An electron in a fourfold-symmetric island with 9 facets

In nm, the crystal is cut out by z ≥ 0, x + z ≤ 5 and x + y + z ≤ 7, with their images under x → −x, y → −y and x ↔ y. Bound the lowest eigenvalue λ of the continuum −∇² with hard walls, and the confinement energy 38.1λ/m meV for an effective mass of m = 0.04 electron masses.

Bounds are rounded outwards (lower ones down, upper ones up). Gaps, percentages and energies in meV come from the printed bounds.

facet | copies | corners | area | distance from (0, 0, 2) | copies×area/distance
z = 0 | 1 | (−5, −2, 0), (−2, −5, 0), (2, −5, 0), (5, −2, 0), (5, 2, 0), (2, 5, 0), (−2, 5, 0), (−5, 2, 0) | 82 | 2 | 41
x + z = 5 | 4 | (5, −2, 0), (5, 2, 0), (2, 2, 3), (0, 0, 5), (2, −2, 3) | 16√2 | 3√2/2 | 128/3
x + y + z = 7 | 4 | (5, 2, 0), (2, 5, 0), (2, 2, 3) | 9√3/2 | 5√3/3 | 54/5

The volume is 164/3 + 64 + 30 = 446/3, and a ball of that volume has a lower level (Faber–Krahn), so λ ≥ 0.9138. A trial state that is constant on scaled copies of the surface gives λ ≤ π²Σ(area/distance)/(3×volume) ≈ π²×94.467/(3×148.67), at most 2.091.

The section at height z has the area S = 82 − 28z + 2z² for 0 ≤ z ≤ 3 and 100 − 40z + 4z² for 3 ≤ z ≤ 5. By Faber–Krahn in the plane it costs at least V = (2.4048255…)²π/S, so the lowest level of −f″ + Vf is a lower bound. With each slab's least V, integrate −f″ + Vf = 1.12f downwards from f(5) = 0:

down to z | largest S | V ≥ | −f′/f
4.75 | 0.2500 | 72.6 | 8.70
4.5 | 1.000 | 18.1 | 4.51
4.25 | 2.250 | 8.07 | 3.03
4 | 4.000 | 4.54 | 2.24
3.75 | 6.250 | 2.90 | 1.73
3.5 | 9.000 | 2.01 | 1.37
3.25 | 12.25 | 1.48 | 1.09
3 | 16.00 | 1.13 | 0.858
2.75 | 20.13 | 0.902 | 0.661
2.5 | 24.50 | 0.741 | 0.485
2.25 | 29.13 | 0.623 | 0.320
2 | 34.00 | 0.534 | 0.159
1.75 | 39.13 | 0.464 | −0.0073
1.5 | 44.50 | 0.408 | −0.188
1.25 | 50.13 | 0.362 | −0.400
1 | 56.00 | 0.324 | −0.671
0.75 | 62.13 | 0.292 | −1.06
0.5 | 68.50 | 0.265 | −1.75
0.25 | 75.13 | 0.241 | −3.58
0 | 82.00 | 0.221 | −43

With no node, λ ≥ 1.12. Among states even under x → −x and y → −y, Liu's Crouzeix–Raviart bound (10572 faces) puts the first two levels above 1.23 and 2.43. Given the second, Lehmann–Goerisch turns each Ritz upper bound into a lower one, here with polynomials on 72 tetrahedra:

degree | functions | lower | upper | gap/upper | time
2 | 78 | 1.30 | 1.44 | 9.7% | 10 ms
3 | 282 | 1.3714 | 1.3761 | 0.34% | 30 ms
4 | 692 | 1.37378 | 1.37411 | 0.024% | 70 ms
6 | 2418 | 1.373959 | 1.373988 | 0.0021% | 0.4 s

With 1.373959 ≤ λ ≤ 1.373988, the energy is 1308.69 to 1308.73 meV, of which Faber–Krahn proves 67% and the slices 82%. The lowest level that is odd under x → −x lies in [2.2773, 2.2790], by the same method, so it is 860.4 to 862.1 meV higher.